Temple's bound for an excited level of H₈⁷⁺ as a piece of the triangular lattice

Nuclei 1–8, each of charge 1, are fixed in the xy plane at (0,2), (2,2), (3,1), (4,0), (4,2), (5,1), (6,2) and (8,2), with x in units of 0.6 and y in units of 0.6√3. An electron in ℝ³, at distances r₁, …, r₈ from them, has H = −½Δ − 1/r₁ − … − 1/r₈ in atomic units. We enclose the lowest level E that transforms like z under C₂v, about the centroid, from a trial function's mean ⟨H⟩ and variance σ².

Bounds are rounded outwards (lower ones down, upper ones up), and gaps come from the printed numbers. Each basis's ⟨H⟩ and Eckart's numerator are rounded up, and ρ and Eckart's denominator down.

The point group C₂v makes the sites within {1,8}, {2,7} and {3,6} equivalent. The distances, which the sums use unrounded, are
site | to 1 | to 2 | to 3 | to 4 | to 5 | to 6 | to 7 | to 8 | others' charge/distance, summed
1 | 0 | 1.2 | 2.08 | 3.17 | 2.4 | 3.17 | 3.6 | 4.8 | 2.85
2 | 1.2 | 0 | 1.2 | 2.4 | 1.2 | 2.08 | 2.4 | 3.6 | 4.09
3 | 2.08 | 1.2 | 0 | 1.2 | 1.2 | 1.2 | 2.08 | 3.17 | 4.61
4 | 3.17 | 2.4 | 1.2 | 0 | 2.08 | 1.2 | 2.4 | 3.17 | 3.61
5 | 2.4 | 1.2 | 1.2 | 2.08 | 0 | 1.2 | 1.2 | 2.4 | 4.65

All trial functions below have E's symmetry. If ρ is at most the next level of that symmetry, then ⟨(H−E)(H−ρ)⟩ ≥ 0, so E ≥ ⟨H⟩ − σ²/(ρ − ⟨H⟩) once ⟨H⟩ < ρ. Birman–Schwinger with N Sturmian shells on each of the 8 sites and a bounded tail certifies these floors under the first three such levels:
N | lowest | second | third | time
2 | −4.44 | −4.11 | −4.00 | 30 ms
4 | −3.37 | −2.54 | −2.24 | 30 ms
6 | −3.29 | −2.41 | −2.04 | 60 ms
8 | −3.28 | −2.39 | −2.02 | 0.2 s
12 | −3.28 | −2.39 | −2.01 | 3.5 s
13 | −3.277 | −2.384 | −2.007 | 4.0 s
So take ρ = −2.39.

Now give each site Gaussians with exponents 0.025×2.5ʲ, j = 0–16 for p, 0–7 for d and 2–5 for f, and keep their combinations of that symmetry; the interval integrals take 42 s. Temple uses the Ritz vector, and Lehmann's bound is Temple's maximized over the basis, which grows in j or in angular momentum, whichever gives the smaller σ². The split is the percentage of σ² within 0.08 of a site, from 0.08 to 0.8, and beyond 0.8 (uncertified).
basis | size | ⟨H⟩ | σ² ≤ | split | Temple | Lehmann | its gap/(−E)
p, j≤4 | 25 | −3.2642 | 0.0820 | 1/61/38 | −3.359 | −3.349 | 2.6%
p, j≤6 | 35 | −3.2680 | 0.0393 | 2/49/49 | −3.313 | −3.308 | 1.2%
pd, j≤6 | 91 | −3.27619 | 0.00515 | 12/71/17 | −3.2821 | −3.2819 | 0.17%
pd, j≤8 | 109 | −3.27622 | 0.00177 | 9/43/48 | −3.2783 | −3.2781 | 0.057%
pdf, j≤8 | 161 | −3.276372 | 0.000350 | 59/26/15 | −3.27677 | −3.27674 | 0.011%
pdf, j≤11 | 176 | −3.2763730 | 8.94×10⁻⁵ | 5/36/59 | −3.276474 | −3.276457 | 0.0026%
pdf, j≤16 | 201 | −3.2763730 | 8.93×10⁻⁵ | 5/36/59 | −3.276474 | −3.276453 | 0.0024%
In the last row Temple's bound is 8.93×10⁻⁵/0.886 ≈ 0.00010 under ⟨H⟩, and beats the Sturmian floor −3.277.

Raising the top exponent from 38 to 596 divides σ² by 3.9 and lifts Temple's bound by 0.00030, while the unrounded ⟨H⟩ moves by 5×10⁻⁷.

Leaving out some of the 201 functions moves the two unrounded bounds as follows:
left out | ⟨H⟩ rises by | Lehmann falls by
j>8 | 5.1×10⁻⁷ | 0.00028
exponents up to 0.0625 | 1.8×10⁻⁶ | 9.6×10⁻⁶
d | 0.0028 | 0.015
f | 0.00015 | 0.0013
those on {1,8} | 2.4×10⁻⁵ | 0.00035
those on {2,7} | 0.00064 | 0.0053
those on {3,6} | 0.0028 | 0.015
those on {4} | 0.00016 | 0.0011
those on {5} | 0.0011 | 0.0095

The second level's floor from N = 2, −4.11, is under E itself and can't serve as ρ. With ρ = −2.54 from N = 4, Temple's last gap would be 0.00012 in place of 0.00010. Lehmann's method with two levels under ρ = −2.01 gives E ≥ −3.276428. Its floor for the second level of this symmetry, with the second Ritz value, puts that level in [−2.38361, −2.38340], which is [0.89276, 0.89303] above E. By Eckart's inequality, at most (⟨H⟩ − E)/(ρ − E) ≤ 5.5×10⁻⁵/0.886 ≤ 6.3×10⁻⁵ of the last Ritz vector's squared norm lies outside the true state. Altogether −3.276428 ≤ E ≤ −3.276373.